# Anderson's bound from overlapping clusters, with boundary terms: 7 electrons in 6 orbitals of the radical anion of acrylic acid with its C2–H8 bond stretched to 1.85 Å

C₃H₄O₂⁻, the radical anion of acrylic acid (SMILES C=CC(=O)O, with its heavy atoms numbered from the left), with its C2–H8 bond stretched from 1.09 to 1.85 Å. Bond lengths in Å: C1–C2, C2–C3 1.39; C3–O4 1.26. We keep 7 electrons in 6 atom-centred combinations of ROHF/6-31G orbitals of the doublet, and freeze the other 32. They are 1 = sp(C2→H8), 2 = s(H8), 3 = p(C3), 4 = p(O4), 5 = p(C1), 6 = p(C2). Only the Coulomb integrals (pp|qq) and the larger exchange integrals (pq|pq) are kept, and the mean field of the others is included in h. Off-diagonal elements of h that are smaller than 40 millihartree are dropped.

H = Σ h_pq E_pq + ½ Σ (pq|rs) (E_pq E_rs − δ_qr E_ps), where E_pq = a†_p↑ a_q↑ + a†_p↓ a_q↓. It is defined by these rounded integrals, in units of 10 millihartree, with h_pq = h_qp and (pq|rs) = (qp|rs) = (rs|pq). Any others are zero.
h11 = −218, h22 = −163, h33 = −181, h44 = −189, h55 = −153, h66 = −208, h12 = −16, h34 = −16, h36 = −15, h56 = −13
(11|11) = 68, (11|22) = 34, (11|33) = 30, (11|44) = 21, (11|55) = 29, (11|66) = 56, (22|22) = 64, (22|33) = 19, (22|44) = 17, (22|55) = 18, (22|66) = 27, (33|33) = 63, (33|44) = 35, (33|55) = 20, (33|66) = 33, (44|44) = 78, (44|55) = 14, (44|66) = 21, (55|55) = 56, (55|66) = 31, (66|66) = 61
(16|16) = 5

Proved bounds are rounded outwards, and the gaps between them come from the printed numbers. Means, estimates and other approximate numbers below are rounded one at a time, so a list of them can miss its exact total in the last digit, and one that shows as zero may just be small. The bounds and gains that are used to compare choices come from unrounded coefficients, so a proof with rounded ones can differ from them. Choices that are combined are tuned again together, so their gains do not simply add.

The aim is to bound the lowest energy E of 7 electrons from below. If H is a sum of terms H_c on small clusters, and each has the lowest level e_c, then every H_c − e_c is a sum of squares, and E ≥ Σ e_c. Let z1 = E_11 − 1 be the excess of electrons in orbital 1, S1 its spin, T12 = E_12 + E_21 a hop and P12 = (E_12² + E_21²)/2 a pair hop, and so on.

## A trial state

For an upper bound use a Gutzwiller state ψ. Start from the determinant with these molecular orbitals, given as unnormalized combinations of orbitals 1 to 6:
two electrons in each of (21, 25, 0, 0, 0, 0), (0, 0, 9, 25, −5, 0) and (0, 0, 22, 2, 50, 43)
one up electron in (0, 0, −42, 25, 50, −38)
Expand it in occupations of the original orbitals, and multiply each term by g_p for every doubly occupied p, with g = (0.6, 0.6, 0.8, 0.6, 0.5, 0.8).
Summing exactly over its determinants gives ⟨z⟩ ≈ (−0.09, 0.09, −0.13, 0.70, 0.25, 0.18) and E ≤ −769.54.

## Making H short-ranged

Choose a few clusters so that every hop and exchange integral lies in one, preferring those whose couplings are strong and share an orbital: A = {1, 2, 6}, B = {1, 3, 6}, C = {3, 4, 6} and D = {3, 5, 6}. We allow at most four clusters of three orbitals, and stop sooner if an extra one would add little in that respect.
In terms of the z, H has the constant −709.5, the linear terms −16.5 z1 − 16 z2 − 12.5 z3 − 42 z4 − 13 z5 − 12 z6, and the repulsion ½ Σ J_pq z_p z_q, with J_pq = (pp|qq) − ½ (pq|pq) for p ≠ q and J_pp = (pp|pp). An exchange integral also contributes (pq|pq)(P_pq − 2 S_p·S_q). The repulsion reaches beyond the clusters, so split it into a part that fits inside them and a long-ranged part W(z) that is a sum of squares when the charges add up to zero. The more is kept inside, the less is lost with W. Tuned numerically for clusters that share each term equally, and rounded, the part inside is
6.8 z1² + 9.4 z2² + 6 z3² + 25.5 z4² + 16.8 z5² + 7 z6² − 14 z1 z2 + 2 z1 z3 + 11.2 z1 z6 − 3.4 z2 z6 − 0.1 z3 z4 − 10.3 z3 z5 − 6.4 z3 z6 − 1.4 z4 z6 − 3.3 z5 z6
Exact elimination shows that the rest, W, is nonnegative for charges that add up to zero. So W(z − m) ≥ 0 for m = (−0.1, 0.1, −0.1, 0.7, 0.2, 0.2), which is near ⟨z⟩ and has the same sum as z. Dropping that square leaves W(z) − W(z − m), which has at most a constant and terms that are linear in z. Since Σ z = 1, we can also take a tuned chemical potential μ = 14.9 from every linear term and put it in the constant, which matters because the number of electrons in a cluster is not fixed. Then
H ≥ −704.845 − 5.88 z1 − 11.5 z2 + 5.11 z3 − 34.63 z4 − 10.89 z5 − 0.09 z6 + 6.8 z1² + 9.4 z2² + 6 z3² + 25.5 z4² + 16.8 z5² + 7 z6² − 14 z1 z2 + 2 z1 z3 + 11.2 z1 z6 − 3.4 z2 z6 − 0.1 z3 z4 − 10.3 z3 z5 − 6.4 z3 z6 − 1.4 z4 z6 − 3.3 z5 z6 − 16 T12 − 10 S1·S6 + 5 P16 − 16 T34 − 15 T36 − 13 T56

## Equal shares

Divide each term about equally among the clusters that contain it:
HA = −2.9 z1 − 11.5 z2 + 3.4 z1² + 9.4 z2² + 1.8 z6² − 14 z1 z2 − 16 T12 + 5.6 z1 z6 − 5 S1·S6 + 2.5 P16 − 3.4 z2 z6
HB = −2.98 z1 + 1.7 z3 + 3.4 z1² + 2 z3² + 1.8 z6² + 2 z1 z3 + 5.6 z1 z6 − 5 S1·S6 + 2.5 P16 − 2.1 z3 z6 − 5 T36
HC = 1.7 z3 − 34.63 z4 + 2 z3² + 25.5 z4² + 1.8 z6² − 0.1 z3 z4 − 16 T34 − 2.1 z3 z6 − 5 T36 − 1.4 z4 z6
HD = 1.71 z3 − 10.89 z5 − 0.09 z6 + 2 z3² + 16.8 z5² + 1.6 z6² − 10.3 z3 z5 − 2.2 z3 z6 − 5 T36 − 3.3 z5 z6 − 13 T56

| cluster | lowest level, rounded down, with its three best numbers of electrons |
| --- | --- |
| A | −19.53 with 2 (singlet); −21.9 with 3 (doublet); −21.85 with 4 (singlet) |
| B | −7.77 with 2 (singlet); −7.88 with 3 (doublet); −7.32 with 4 (singlet) |
| C | −28.84 with 2 (singlet); −31.33 with 3 (doublet); −31.31 with 4 (singlet) |
| D | −18.69 with 2 (singlet); −19.86 with 3 (doublet); −19.88 with 4 (singlet) |

So E ≥ −704.845 − 21.9 − 7.88 − 31.33 − 19.88 = −785.835.

## Where the clusters disagree

The bound can be low because we dropped a square, or because the separate ground states of the clusters fail to fit together into one state of all the electrons. To fit, they must at least agree about the orbitals that they share. We compare seven types of operator on those orbitals: charges, squared charges, products of charges, hops, spin couplings, pair hops and hops times charges, by which we mean (z_p + z_q) T_pq. Here are the means in those ground states, for up to three operators of each type, on which they differ most.

| operator | in each cluster | in ψ |
| --- | --- | --- |
| z1 | −0.11 in A, 0.90 in B | −0.09 |
| z3 | −0.34 in B, −0.43 in C, 0.74 in D | −0.13 |
| z6 | 0.00 in A, −0.55 in B, −0.08 in C, −0.12 in D | 0.18 |
| z1² | 0.32 in A, 1.00 in B | 0.28 |
| z3² | 0.35 in B, 0.53 in C, 0.75 in D | 0.41 |
| z6² | 0.00 in A, 0.65 in B, 0.09 in C, 0.46 in D | 0.44 |
| z1 z6 | 0.00 in A, −0.65 in B | −0.02 |
| S1·S6 | 0.05 in A, 0.00 in B | 0.00 |
| P16 | 0.00 in A, −0.34 in B | 0.00 |
| z3 z6 | 0.00 in B, −0.03 in C, −0.26 in D | −0.23 |
| T36 | 0.94 in B, 0.59 in C, 1.07 in D | 1.33 |
| S3·S6 | 0.00 in B, −0.03 in C, −0.09 in D | −0.20 |
| P36 | 0.00 in B, 0.03 in C, 0.07 in D | 0.17 |
| (z3 + z6) T36 | −0.88 in B, −0.32 in C, 0.47 in D | 0.02 |

Adding x times an operator to one cluster and taking it from another leaves the sum unchanged. To first order it raises the bound by x times the difference of the means, so it should be added where its mean is larger. But that holds only until another level of a cluster becomes its lowest, which can be almost at once, as tuning μ tends to leave two levels nearly tied. So the means are only a guide. Even operators that aren't in H can be moved.

Here is the bound when some types of operator may be moved in the best way, with μ and the split of the repulsion tuned again each time (computed, not proved). With exactly equal shares it is about −785.70, and all the types together would give about −774.87. To find which of them matter, add them one at a time, best first. Stop at four, or once all the rest would gain less than 1 millihartree or 8% of the remaining gap to the upper bound. Besides rounding, two things can make a proof fall short of these bounds: its tuning favours small coefficients, and leaves W a safety margin.

Alone: charges, −780.19; squared charges, −784.09; products of charges, −784.81; hops, −784.33; spin couplings, −784.73; pair hops, −785.06; hops times charges, −785.24. Take the charges.

Adding next: squared charges, −777.93; products of charges, −779.72; hops, −779.01; spin couplings, −778.41; pair hops, −779.49; hops times charges, −779.90. Take the squared charges.

Adding next: products of charges, −777.38; hops, −776.70; spin couplings, −776.56; pair hops, −776.47; hops times charges, −777.66. Take the pair hops.

Adding next: products of charges, −775.96; hops, −775.87; spin couplings, −775.50; hops times charges, −776.20. Take the spin couplings.

## A second bound

Tuned again for that choice, and rounded, the part inside is
7.2 z1² + 20.9 z2² + 23.4 z3² + 28.7 z4² + 20.9 z5² + 2.6 z6² − 0.1 z1 z2 − 0.3 z1 z3 + 1.3 z1 z6 − 11.8 z2 z6 + 20.3 z3 z4 + 5 z3 z5 − 2.6 z3 z6 − 11.2 z4 z6 − 3.5 z5 z6
Exact elimination shows that the new W is also nonnegative for charges that add up to zero. With the same m, and μ = 20.7,
H ≥ −700.518 − 11.24 z1 − 16.53 z2 − 15.54 z3 − 40.91 z4 − 16.76 z5 + 3 z6 + 7.2 z1² + 20.9 z2² + 23.4 z3² + 28.7 z4² + 20.9 z5² + 2.6 z6² − 0.1 z1 z2 − 0.3 z1 z3 + 1.3 z1 z6 − 11.8 z2 z6 + 20.3 z3 z4 + 5 z3 z5 − 2.6 z3 z6 − 11.2 z4 z6 − 3.5 z5 z6 − 16 T12 − 10 S1·S6 + 5 P16 − 16 T34 − 15 T36 − 13 T56

Letting the charges, squared charges, pair hops and spin couplings move, and rounding, gives
HA = −11.2 z1 − 16.53 z2 + 0.9 z6 + 7 z1² + 20.9 z2² + 0.6 z6² − 0.1 z1 z2 − 16 T12 + 0.7 z1 z6 − 10 S1·S6 + 5 P16 − 11.8 z2 z6
HB = −0.04 z1 + 0.6 z3 − 0.6 z6 + 0.2 z1² + 3.2 z3² + 3.2 z6² − 0.3 z1 z3 + 0.6 z1 z6 − 0.9 z3 z6 − 5 T36 − 7.3 S3·S6 + 4.9 P36
HC = −16.4 z3 − 40.91 z4 + 6.9 z6 + 21.5 z3² + 28.7 z4² + 2.4 z6² + 20.3 z3 z4 − 16 T34 − 0.9 z3 z6 − 5 T36 − 4.3 S3·S6 − 7.6 P36 − 11.2 z4 z6
HD = 0.26 z3 − 16.76 z5 − 4.2 z6 − 1.3 z3² + 20.9 z5² − 3.6 z6² + 5 z3 z5 − 0.8 z3 z6 − 5 T36 + 11.6 S3·S6 + 2.7 P36 − 3.5 z5 z6 − 13 T56

| cluster | lowest level, rounded down, with its three best numbers of electrons |
| --- | --- |
| A | −21.61 with 2 (singlet); −21.6 with 3 (doublet); −21.66 with 4 (singlet) |
| B | −1.84 with 2 (singlet); −1.83 with 3 (doublet); −1.84 with 4 (singlet) |
| C | −26.44 with 2 (singlet); −26.48 with 3 (doublet); −26.51 with 4 (singlet) |
| D | −22.95 with 2 (singlet); −25.18 with 3 (doublet); −25.12 with 4 (singlet) |

So E ≥ −700.518 − 21.66 − 1.84 − 26.51 − 25.18 = −775.708.

The lower bound is at most 6.17 below the upper bound. Evaluating each nonnegative part in ψ shows where that slack lies.

| part | slack |
| --- | --- |
| the dropped square W(z − m) | 2.11 |
| cluster A, above its lowest level | 0.92 |
| cluster B, above its lowest level | 0.30 |
| cluster C, above its lowest level | 1.50 |
| cluster D, above its lowest level | 1.34 |

## Result

So, rounding outwards, −775.71 ≤ E ≤ −769.54 is proved for this Hamiltonian. The window is 6.17 wide (about 62 millihartree). Diagonalizing in floating point gives E ≈ −770.50, which isn't part of the proof.

# The same method for two C–H σ bonds and one unpaired electron of the radical C[CH]S with its C1–H6 bond stretched to 1.95 Å

The radical C₂H₅S (SMILES C[CH]S, with its heavy atoms numbered from the left), with its C1–H6 bond stretched from 1.09 to 1.95 Å. Bond lengths in Å: C1–H5 1.10. We keep 5 electrons in 5 atom-centred combinations of ROHF/6-31G* orbitals of the doublet, and freeze the other 28. They are 1 = sp(C1→H5), 2 = s(H5), 3 = sp(C1→H6), 4 = s(H6), 5 = p(C2). Only the Coulomb integrals (pp|qq) and the larger exchange integrals (pq|pq) are kept, and the mean field of the others is included in h. Off-diagonal elements of h that are smaller than 40 millihartree are dropped.

H = Σ h_pq E_pq + ½ Σ (pq|rs) (E_pq E_rs − δ_qr E_ps), where E_pq = a†_p↑ a_q↑ + a†_p↓ a_q↓. It is defined by these rounded integrals, in units of 5 millihartree, with h_pq = h_qp and (pq|rs) = (qp|rs) = (rs|pq). Any others are zero.
h11 = −421, h22 = −329, h33 = −393, h44 = −289, h55 = −263, h12 = −80, h13 = −10, h15 = −22, h34 = −25, h35 = 10
(11|11) = 162, (11|22) = 100, (11|33) = 119, (11|44) = 52, (11|55) = 57, (22|22) = 163, (22|33) = 72, (22|44) = 40, (22|55) = 43, (33|33) = 128, (33|44) = 63, (33|55) = 56, (44|44) = 129, (44|55) = 36, (55|55) = 106
(13|13) = 12

The aim is to bound the lowest energy E of 5 electrons from below.

## A trial state

For an upper bound use a Gutzwiller state ψ. Start from the determinant with these molecular orbitals, given as unnormalized combinations of orbitals 1 to 5:
two electrons in each of (50, 49, 4, 0, 17) and (1, 0, 27, 50, −8)
one up electron in (−5, −13, −5, 11, 50)
Expand it in occupations of the original orbitals, and multiply each term by g_p for every doubly occupied p, with g = (0.95, 0.7, 0.95, 0.3, 0.45).
Summing exactly over its determinants gives ⟨z⟩ ≈ (0.11, −0.12, −0.02, 0.03, 0.00) and E ≤ −1229.42.

## Making H short-ranged

Choose a few clusters so that every hop and exchange integral lies in one, preferring those whose couplings are strong and share an orbital: A = {1, 2, 3}, B = {1, 2, 5}, C = {1, 3, 4} and D = {1, 3, 5}. We allow at most four clusters of three orbitals, and stop sooner if an extra one would add little in that respect.
In terms of the z, H has the constant −1063, the linear terms −18 z1 + 7.5 z2 − 25 z3 − 33.5 z4 − 18 z5, and the repulsion ½ Σ J_pq z_p z_q, with J_pq = (pp|qq) − ½ (pq|pq) for p ≠ q and J_pp = (pp|pp). An exchange integral also contributes (pq|pq)(P_pq − 2 S_p·S_q). The repulsion reaches beyond the clusters, so split it into a part that fits inside them and a long-ranged part W(z) that is a sum of squares when the charges add up to zero. Tuned numerically for clusters that share each term equally, and rounded, the part inside is
11.7 z1² + 51.7 z2² + 4.3 z3² + 41.7 z4² + 36.6 z5² + z1 z2 − 6.8 z1 z3 − 28.2 z1 z4 − 25.8 z1 z5 − 7.7 z2 z3 − 19.3 z3 z4 − 18.2 z3 z5
Exact elimination shows that the rest, W, is nonnegative for charges that add up to zero. So W(z − m) ≥ 0 for m = (0.1, −0.1, 0, 0, 0), which is near ⟨z⟩ and has the same sum as z. Dropping that square leaves W(z) − W(z − m), which has at most a constant and terms that are linear in z. Since Σ z = 0, we can also take a tuned chemical potential μ = −22.5 from every linear term and put it in the constant, which matters because the number of electrons in a cluster is not fixed. Then
H ≥ −1063.001 + 8.46 z1 + 33.94 z2 + 1.51 z3 − 6.98 z4 + 8.48 z5 + 11.7 z1² + 51.7 z2² + 4.3 z3² + 41.7 z4² + 36.6 z5² + z1 z2 − 6.8 z1 z3 − 28.2 z1 z4 − 25.8 z1 z5 − 7.7 z2 z3 − 19.3 z3 z4 − 18.2 z3 z5 − 80 T12 − 10 T13 − 24 S1·S3 + 12 P13 − 22 T15 − 25 T34 + 10 T35

## Equal shares

Divide each term about equally among the clusters that contain it:
HA = 2.1 z1 + 17 z2 + 0.5 z3 + 2.9 z1² + 25.9 z2² + 1.4 z3² + 0.5 z1 z2 − 40 T12 − 2.3 z1 z3 − 3.3 T13 − 8 S1·S3 + 4 P13 − 7.7 z2 z3
HB = 2.1 z1 + 16.94 z2 + 4.2 z5 + 2.9 z1² + 25.8 z2² + 18.3 z5² + 0.5 z1 z2 − 40 T12 − 12.9 z1 z5 − 11 T15
HC = 2.1 z1 + 0.5 z3 − 6.98 z4 + 2.9 z1² + 1.4 z3² + 41.7 z4² − 2.3 z1 z3 − 3.3 T13 − 8 S1·S3 + 4 P13 − 28.2 z1 z4 − 19.3 z3 z4 − 25 T34
HD = 2.16 z1 + 0.51 z3 + 4.28 z5 + 3 z1² + 1.5 z3² + 18.3 z5² − 2.2 z1 z3 − 3.4 T13 − 8 S1·S3 + 4 P13 − 12.9 z1 z5 − 11 T15 − 18.2 z3 z5 + 10 T35

| cluster | lowest level, rounded down, with its three best numbers of electrons |
| --- | --- |
| A | −68.37 with 2 (singlet); −68.36 with 3 (doublet); −65.81 with 4 (singlet) |
| B | −58.71 with 2 (singlet); −69.97 with 3 (doublet); −51.08 with 4 (singlet) |
| C | −28.45 with 2 (singlet); −28.44 with 3 (doublet); −26.58 with 4 (singlet) |
| D | −17.45 with 0 (singlet); −17.59 with 3 (doublet); −17.61 with 4 (singlet) |

So E ≥ −1063.001 − 68.37 − 69.97 − 28.45 − 17.61 = −1247.401.

## Where the clusters disagree

The bound can be low because we dropped a square, or because the separate ground states of the clusters fail to fit together into one state of all the electrons. Here are the means in those ground states, for up to three operators of each type, on which they differ most.

| operator | in each cluster | in ψ |
| --- | --- | --- |
| z1 | 0.17 in A, 0.12 in B, −0.97 in C, 0.26 in D | 0.11 |
| z3 | −0.99 in A, 0.07 in C, 0.61 in D | −0.02 |
| z5 | 0.01 in B, 0.13 in D | 0.00 |
| z1² | 0.44 in A, 0.43 in B, 0.97 in C, 0.43 in D | 0.41 |
| z3² | 0.99 in A, 0.27 in C, 0.65 in D | 0.24 |
| z5² | 0.03 in B, 0.27 in D | 0.05 |
| z1 z3 | −0.18 in A, −0.10 in C, −0.04 in D | −0.01 |
| T13 | 0.21 in A, 0.34 in C, 1.08 in D | 0.18 |
| S1·S3 | 0.00 in A, 0.00 in C, −0.07 in D | 0.00 |
| P13 | −0.02 in A, −0.01 in C, 0.08 in D | 0.00 |
| (z1 + z3) T13 | −0.11 in A, −0.26 in C, 0.69 in D | 0.01 |
| z1 z5 | −0.02 in B, −0.14 in D | −0.01 |
| T15 | 0.35 in B, 1.40 in D | 0.33 |
| S1·S5 | −0.02 in B, −0.35 in D | −0.03 |
| P15 | 0.02 in B, 0.15 in D | 0.01 |
| (z1 + z5) T15 | 0.05 in B, 0.32 in D | 0.03 |

Here is the bound when some types of operator may be moved in the best way, with μ and the split of the repulsion tuned again each time (computed, not proved). With exactly equal shares it is about −1247.30, and all the types together would give about −1236.56.

Alone: charges, −1245.76; squared charges, −1243.27; products of charges, −1246.36; hops, −1242.34; spin couplings, −1243.93; pair hops, −1245.11; hops times charges, −1246.47. Take the hops.

Adding next: charges, −1241.43; squared charges, −1239.69; products of charges, −1241.06; spin couplings, −1241.74; pair hops, −1241.76; hops times charges, −1241.91. Take the squared charges.

Adding next: charges, −1238.51; products of charges, −1238.72; spin couplings, −1238.09; pair hops, −1238.94; hops times charges, −1239.42. Take the spin couplings.

Adding next: charges, −1237.51; products of charges, −1237.90; pair hops, −1237.80; hops times charges, −1237.84. Take the charges.

## A second bound

Tuned again for that choice, and rounded, the part inside is
30.3 z1² + 60.6 z2² − 6.1 z3² + 45.3 z4² + 36.1 z5² + 28.5 z1 z2 − 7.8 z1 z3 − 17.9 z1 z4 − 10.5 z1 z5 − 18.9 z2 z3 + 5.3 z2 z5 − 26.3 z3 z4 − 30.9 z3 z5
Exact elimination shows that the new W is also nonnegative for charges that add up to zero. With the same m, and μ = −19,
H ≥ −1063.001 + 3.99 z1 + 29.47 z2 − 3.01 z3 − 11.51 z4 + 3.98 z5 + 30.3 z1² + 60.6 z2² − 6.1 z3² + 45.3 z4² + 36.1 z5² + 28.5 z1 z2 − 7.8 z1 z3 − 17.9 z1 z4 − 10.5 z1 z5 − 18.9 z2 z3 + 5.3 z2 z5 − 26.3 z3 z4 − 30.9 z3 z5 − 80 T12 − 10 T13 − 24 S1·S3 + 12 P13 − 22 T15 − 25 T34 + 10 T35

Letting the hops, squared charges, spin couplings and charges move, and rounding, gives
HA = z1 + 11.6 z2 − 2.2 z3 + 31.6 z1² + 48 z2² + 2 z3² + 14.3 z1 z2 − 32.3 T12 − 53.6 S1·S2 − 2.6 z1 z3 − 5.2 T13 − 3.8 S1·S3 + 4 P13 − 18.9 z2 z3
HB = 1.6 z1 + 17.87 z2 + 0.2 z5 − 1.9 z1² + 12.6 z2² − 0.1 z5² + 14.2 z1 z2 − 47.7 T12 + 53.6 S1·S2 − 5.3 z1 z5 − 17.6 T15 + 9.6 S1·S5 + 5.3 z2 z5
HC = z1 − 2.1 z3 − 11.51 z4 + 0.7 z1² − 10.1 z3² + 45.3 z4² − 2.6 z1 z3 − 2.2 T13 − 8.7 S1·S3 + 4 P13 − 17.9 z1 z4 − 26.3 z3 z4 − 25 T34
HD = 0.39 z1 + 1.29 z3 + 3.78 z5 − 0.1 z1² + 2 z3² + 36.2 z5² − 2.6 z1 z3 − 2.6 T13 − 11.5 S1·S3 + 4 P13 − 5.2 z1 z5 − 4.4 T15 − 9.6 S1·S5 − 30.9 z3 z5 + 10 T35

| cluster | lowest level, rounded down, with its three best numbers of electrons |
| --- | --- |
| A | −14.59 with 2 (singlet); −14.51 with 3 (doublet); −14.51 with 4 (singlet) |
| B | −124.35 with 2 (singlet); −124.36 with 3 (doublet); −124.41 with 4 (singlet) |
| C | −28.74 with 2 (singlet); −28.73 with 3 (doublet); −28.75 with 4 (singlet) |
| D | −6.9 with 2 (triplet); −7.01 with 3 (doublet); −6.98 with 4 (singlet) |

So E ≥ −1063.001 − 14.59 − 124.41 − 28.75 − 7.01 = −1237.761.

The lower bound is at most 8.35 below the upper bound.

| part | slack |
| --- | --- |
| the dropped square W(z − m) | 0.04 |
| cluster A, above its lowest level | 1.25 |
| cluster B, above its lowest level | 1.10 |
| cluster C, above its lowest level | 1.01 |
| cluster D, above its lowest level | 4.93 |
| rounding of the total and of the rows above | 0.02 |

## Result

So, rounding outwards, −1237.77 ≤ E ≤ −1229.42 is proved for this Hamiltonian. The window is 8.35 wide (about 42 millihartree). Diagonalizing in floating point gives E ≈ −1230.18, which isn't part of the proof.

# The same method for 2 electrons in 6 orbitals of ArNa₂ as a straight Na–Ar–Na chain with spacing 3.10 Å

ArNa₂, as a straight Na–Ar–Na chain with spacing 3.10 Å. It lies along z. We keep 2 electrons in 6 atom-centred combinations of RHF/cc-pVDZ orbitals, and freeze the other 38. They are 1 = s(Na1), 2 = s(Na3), 3 = px(Na1), 4 = py(Na3), 5 = pz(Na1), 6 = pz(Na3). Only the Coulomb integrals (pp|qq) and the larger exchange integrals (pq|pq) are kept, and the mean field of the others is included in h. Off-diagonal elements of h that are smaller than 30 millihartree are dropped.

H = Σ h_pq E_pq + ½ Σ (pq|rs) (E_pq E_rs − δ_qr E_ps), where E_pq = a†_p↑ a_q↑ + a†_p↓ a_q↓. It is defined by these rounded integrals, in units of 10 millihartree, with h_pq = h_qp and (pq|rs) = (qp|rs) = (rs|pq). Any others are zero.
h11 = −27, h22 = −27, h33 = −20, h44 = −20, h55 = −18, h66 = −18, h12 = −3, h15 = 3, h16 = 3, h25 = −3, h26 = −3
(11|11) = 21, (11|22) = 10, (11|33) = 18, (11|44) = 8, (11|55) = 17, (11|66) = 8, (22|22) = 21, (22|33) = 8, (22|44) = 18, (22|55) = 8, (22|66) = 17, (33|33) = 17, (33|44) = 8, (33|55) = 15, (33|66) = 8, (44|44) = 17, (44|55) = 8, (44|66) = 15, (55|55) = 18, (55|66) = 8, (66|66) = 18
(13|13) = 4, (15|15) = 3, (24|24) = 4, (26|26) = 3

The aim is to bound the lowest energy E of 2 electrons from below.

## A trial state

For an upper bound use a Gutzwiller state ψ. Start from the determinant with these molecular orbitals, given as unnormalized combinations of orbitals 1 to 6:
two electrons in (1, 1, 0, 0, 0, 0)
Expand it in occupations of the original orbitals, and multiply each term by g_p for every doubly occupied p, with g = (0.4, 0.4, 1, 1, 1, 1).
Summing exactly over its determinants gives ⟨z⟩ ≈ (0.00, 0.00, −1.00, −1.00, −1.00, −1.00) and E ≤ −46.62.

## Making H short-ranged

Choose a few clusters so that every hop and exchange integral lies in one, preferring those whose couplings are strong and share an orbital: A = {1, 2, 3, 4}, B = {1, 2, 5, 6} and C = {1, 3, 5, 6}. We allow at most three clusters of four orbitals, and stop sooner if an extra one would add little in that respect.
In terms of the z, H has the constant 37, the linear terms 41 z1 + 41 z2 + 43.5 z3 + 43.5 z4 + 45.5 z5 + 45.5 z6, and the repulsion ½ Σ J_pq z_p z_q, with J_pq = (pp|qq) − ½ (pq|pq) for p ≠ q and J_pp = (pp|pp). An exchange integral also contributes (pq|pq)(P_pq − 2 S_p·S_q). The repulsion reaches beyond the clusters, so split it into a part that fits inside them and a long-ranged part W(z) that is a sum of squares when the charges add up to zero. Tuned numerically for clusters that share each term equally, and rounded, the part inside is
5.7 z1² + 1.8 z2² + 0.8 z3² − 0.4 z4² + 3 z5² + 2.3 z6² − 2.3 z1 z2 + 4.9 z1 z3 − 0.1 z1 z4 + 4.8 z1 z5 − 0.7 z1 z6 − 3.3 z2 z3 + 0.2 z2 z4 − 4.8 z2 z5 + 0.6 z2 z6 + 3.9 z3 z4 + 2.2 z3 z5 + 1.7 z3 z6 − 0.9 z5 z6
Exact elimination shows that the rest, W, is nonnegative for charges that add up to zero. So W(z − m) ≥ 0 for m = (0, 0, −1, −1, −1, −1), which is near ⟨z⟩ and has the same sum as z. Dropping that square leaves W(z) − W(z − m), which has at most a constant and terms that are linear in z. Since Σ z = −4, we can also take a tuned chemical potential μ = −10.7 from every linear term and put it in the constant, which matters because the number of electrons in a cluster is not fixed. Then
H ≥ −4.6 + 13.1 z1 − 3.1 z2 + 15.6 z3 + 9.3 z4 + 14.5 z5 + 12.6 z6 + 5.7 z1² + 1.8 z2² + 0.8 z3² − 0.4 z4² + 3 z5² + 2.3 z6² − 2.3 z1 z2 + 4.9 z1 z3 − 0.1 z1 z4 + 4.8 z1 z5 − 0.7 z1 z6 − 3.3 z2 z3 + 0.2 z2 z4 − 4.8 z2 z5 + 0.6 z2 z6 + 3.9 z3 z4 + 2.2 z3 z5 + 1.7 z3 z6 − 0.9 z5 z6 − 3 T12 − 8 S1·S3 + 4 P13 + 3 T15 − 6 S1·S5 + 3 P15 + 3 T16 − 8 S2·S4 + 4 P24 − 3 T25 − 3 T26 − 6 S2·S6 + 3 P26

## Equal shares

Divide each term about equally among the clusters that contain it:
HA = 4.4 z1 − 1.6 z2 + 7.8 z3 + 9.3 z4 + 1.9 z1² + 0.9 z2² + 0.4 z3² − 0.4 z4² − 1.1 z1 z2 − 1.5 T12 + 2.5 z1 z3 − 4 S1·S3 + 2 P13 − 0.1 z1 z4 − 3.3 z2 z3 + 0.2 z2 z4 − 8 S2·S4 + 4 P24 + 3.9 z3 z4
HB = 4.4 z1 − 1.5 z2 + 7.3 z5 + 6.3 z6 + 1.9 z1² + 0.9 z2² + 1.5 z5² + 1.1 z6² − 1.2 z1 z2 − 1.5 T12 + 2.4 z1 z5 + 1.5 T15 − 3 S1·S5 + 1.5 P15 − 0.3 z1 z6 + 1.5 T16 − 4.8 z2 z5 − 3 T25 + 0.6 z2 z6 − 3 T26 − 6 S2·S6 + 3 P26 − 0.5 z5 z6
HC = 4.3 z1 + 7.8 z3 + 7.2 z5 + 6.3 z6 + 1.9 z1² + 0.4 z3² + 1.5 z5² + 1.2 z6² + 2.4 z1 z3 − 4 S1·S3 + 2 P13 + 2.4 z1 z5 + 1.5 T15 − 3 S1·S5 + 1.5 P15 − 0.4 z1 z6 + 1.5 T16 + 2.2 z3 z5 + 1.7 z3 z6 − 0.4 z5 z6

| cluster | lowest level, rounded down, with its three best numbers of electrons |
| --- | --- |
| A | −15.08 with 1 (doublet); −15.14 with 2 (singlet); −15.2 with 4 (singlet) |
| B | −14.9 with 0 (singlet); −14.71 with 1 (doublet); −14.83 with 2 (triplet) |
| C | −12.7 with 0 (singlet); −15.54 with 1 (doublet); −15.55 with 2 (singlet) |

So E ≥ −4.6 − 15.2 − 14.9 − 15.55 = −50.25.

## Where the clusters disagree

The bound can be low because we dropped a square, or because the separate ground states of the clusters fail to fit together into one state of all the electrons. Here are the means in those ground states, for up to three operators of each type, on which they differ most.

| operator | in each cluster | in ψ |
| --- | --- | --- |
| z1 | −0.76 in A, −1.00 in B, 0.54 in C | 0.00 |
| z2 | 0.92 in A, −1.00 in B | 0.00 |
| z3 | 0.80 in A, −0.85 in C | −1.00 |
| z1² | 0.96 in A, 1.00 in B, 0.75 in C | 0.14 |
| z5² | 1.00 in B, 0.92 in C | 1.00 |
| z6² | 1.00 in B, 0.79 in C | 1.00 |
| z1 z2 | −0.75 in A, 1.00 in B | −0.14 |
| T12 | 0.54 in A, 0.00 in B | 1.38 |
| S1·S2 | −0.03 in A, 0.00 in B | −0.65 |
| P13 | −0.58 in A, −0.44 in C | 0.00 |
| z1 z5 | 1.00 in B, −0.57 in C | 0.00 |
| T15 | 0.00 in B, −0.62 in C | 0.00 |
| S1·S5 | 0.00 in B, −0.05 in C | 0.00 |
| P15 | 0.00 in B, −0.12 in C | 0.00 |
| (z1 + z5) T15 | 0.00 in B, 0.11 in C | 0.00 |
| z1 z6 | 1.00 in B, −0.57 in C | 0.00 |
| T16 | 0.00 in B, −1.14 in C | 0.00 |
| S1·S6 | 0.00 in B, −0.14 in C | 0.00 |
| P16 | 0.00 in B, 0.11 in C | 0.00 |
| (z1 + z6) T16 | 0.00 in B, 0.06 in C | 0.00 |
| (z5 + z6) T56 | 0.00 in B, −0.22 in C | 0.00 |

Here is the bound when some types of operator may be moved in the best way, with μ and the split of the repulsion tuned again each time (computed, not proved). With exactly equal shares it is about −50.04, and all the types together would give about −47.73.

Alone: charges, −49.37; squared charges, −49.45; products of charges, −49.38; hops, −48.46; spin couplings, −49.77; pair hops, −49.58; hops times charges, −49.73. Take the hops.

Adding next: charges, −47.97; squared charges, −48.11; products of charges, −48.08; spin couplings, −48.31; pair hops, −48.33; hops times charges, −48.44. Take the charges.

Adding next: squared charges, −47.76; products of charges, −47.90; spin couplings, −47.93; pair hops, −47.78; hops times charges, −47.88. Take the squared charges.

## A second bound

Tuned again for that choice, and rounded, the part inside is
7.2 z1² + 4 z2² + 6.9 z3² + 2 z4² + 7.4 z5² + 0.4 z6² + 0.3 z1 z2 + 11.2 z1 z3 − 1.7 z1 z4 + 10.7 z1 z5 − 3.8 z1 z6 + 3.1 z2 z4 + 0.5 z2 z6 + 11.9 z3 z5 − 2.1 z3 z6 − 2.1 z5 z6
Exact elimination shows that the new W is also nonnegative for charges that add up to zero. With the same m, and μ = −12.2,
H ≥ 13.2 + 22.1 z1 + 9.3 z2 + 31.3 z3 + 11.7 z4 + 33.3 z5 + 5.3 z6 + 7.2 z1² + 4 z2² + 6.9 z3² + 2 z4² + 7.4 z5² + 0.4 z6² + 0.3 z1 z2 + 11.2 z1 z3 − 1.7 z1 z4 + 10.7 z1 z5 − 3.8 z1 z6 + 3.1 z2 z4 + 0.5 z2 z6 + 11.9 z3 z5 − 2.1 z3 z6 − 2.1 z5 z6 − 3 T12 − 8 S1·S3 + 4 P13 + 3 T15 − 6 S1·S5 + 3 P15 + 3 T16 − 8 S2·S4 + 4 P24 − 3 T25 − 3 T26 − 6 S2·S6 + 3 P26

Letting the hops, charges and squared charges move, and rounding, gives
HA = 4.1 z1 + 3.6 z2 + 12.4 z3 + 11.7 z4 + 0.2 z1² + 0.5 z2² + 3.5 z3² + 2 z4² + 0.1 z1 z2 + 5.6 z1 z3 − 4 S1·S3 + 2 P13 − 1.7 z1 z4 + 3.1 z2 z4 − 8 S2·S4 + 4 P24
HB = 8.1 z1 + 5.7 z2 + 11.7 z5 + 6 z6 + 6.2 z1² + 3.5 z2² + 5.3 z5² + 0.2 z1 z2 − 3 T12 + 5.3 z1 z5 + 2.7 T15 − 3 S1·S5 + 1.5 P15 − 1.9 z1 z6 + 3.3 T16 − 3 T25 + 0.5 z2 z6 − 3 T26 − 6 S2·S6 + 3 P26 − 1.1 z5 z6 + 3.6 T56
HC = 9.9 z1 + 18.9 z3 + 21.6 z5 − 0.7 z6 + 0.8 z1² + 3.4 z3² + 2.1 z5² + 0.4 z6² + 5.6 z1 z3 − 4 S1·S3 + 2 P13 + 5.4 z1 z5 + 0.3 T15 − 3 S1·S5 + 1.5 P15 − 1.9 z1 z6 − 0.3 T16 + 11.9 z3 z5 − 2.1 z3 z6 − z5 z6 − 3.6 T56

| cluster | lowest level, rounded down, with its three best numbers of electrons |
| --- | --- |
| A | −18.6 with 1 (doublet); −18.6 with 2 (singlet); −18.56 with 4 (singlet) |
| B | −17.28 with 1 (doublet); −17.28 with 2 (singlet); −15.02 with 3 (quartet) |
| C | −25.18 with 1 (doublet); −25.16 with 3 (doublet); −25.22 with 4 (singlet) |

So E ≥ 13.2 − 18.6 − 17.28 − 25.22 = −47.9.

The lower bound is at most 1.28 below the upper bound.

| part | slack |
| --- | --- |
| the dropped square W(z − m) | 0.01 |
| cluster A, above its lowest level | 0.08 |
| cluster B, above its lowest level | 0.95 |
| cluster C, above its lowest level | 0.23 |
| rounding of the total and of the rows above | 0.01 |

## Result

So −47.90 ≤ E ≤ −46.62 is proved for this Hamiltonian. The window is 1.28 wide (about 13 millihartree). Diagonalizing in floating point gives E ≈ −47.73, which isn't part of the proof.